The lowest D level of four bosons on a centre of charge 66, by a homotopy in the repulsion

Four identical spinless bosons of unit mass and charge −1 move around a fixed charge Z = 66. In the continuum and in atomic units, H = Σᵢ(pᵢ²/2 − 66/rᵢ) + Σᵢ<ⱼ 1/rᵢⱼ. The sector D has L = 2 and even parity, with multiplets at E₁ ≤ E₂ ≤ …. Enclose E₁, starting from the fact that E₃ and the levels below it are at least what they would be without repulsion.

Bounds on energies are rounded outwards (lower ones down, upper ones up), with the limit on Z rounded down. Gaps and distances come from the printed numbers.

In lengths 1/Z, H/Z² = H₀ + λV, where H₀ is hydrogenic, V is the repulsion and λ = 1/Z. As V ≥ 0, each level eₖ(λ) rises with λ, so a lower bound proved at one λ holds at all larger ones. Near λ = 0:
k | configuration | eₖ(0) | slope
1 | 1s³3d | −14/9 ≥ −1.55556 | 2.2088
2 | 1s³4d | −49/32 ≥ −1.53125 | 2.0627
3 | 1s³5d | −38/25 ≥ −1.52000 | 1.9951

Temple's inequality needs a lower bound on e₂ above the trial energy. To first order, e₁ passes e₂(0) at Z = 2.2088/0.02431 = 90.9. So we start higher, from ρ = e₃(0), and raise λ, if there's room, until the level beneath has nearly reached ρ. The Lehmann–Goerisch method, in ball arithmetic, then bounds all levels under ρ from below, and the best bound so far on the top one is the next ρ. The trial functions are sums of Gaussians exp(−Σ aᵢⱼ rᵢ·rⱼ) times (uₓ + iu_y)(vₓ + iv_y), with u and v linear in the rᵢ, projected on D.

1. λ = 0.00491, with ρ = −1.52000 ≤ e₃. First order would put e₂ at −1.5211. With 280 Gaussians (320 s) the Ritz values are −1.54474 and −1.52114, and the lower bounds −1.54476 and −1.52168. The top Ritz value is 0.00114 below ρ, and the new bound on e₂ is 0.00054 below that.

So E₂ ≥ −1.52168Z² for every Z ≤ 203. The chain has kept 85% of the distance from e₂(0) to e₃(0). With this ρ, one vector of 240 Gaussians, reoptimized for each Z, gives the following, where gaps are relative to the upper bound's rise above e₁(0).
Z | e₁ ≤ | distance below ρ | e₁ ≥ | gap
66 | −1.522390 | 0.000710 | −1.522783 | 1.2%
67 | −1.522880 | 0.001200 | −1.523149 | 0.82%
68 | −1.523356 | 0.001676 | −1.523549 | 0.60%
70 | −1.524269 | 0.002589 | −1.524392 | 0.39%

For Z = 66, multiplying by 4356 gives −6633.25 ≤ E₁ ≤ −6631.53 and E₂ − E₁ ≥ 3.0. The bare e₂(0) would have been 0.0089 too low. No such chain can start above H₀'s continuum, which is no higher than −3/2 in this sector. To first order e₁ gets there at Z = 40.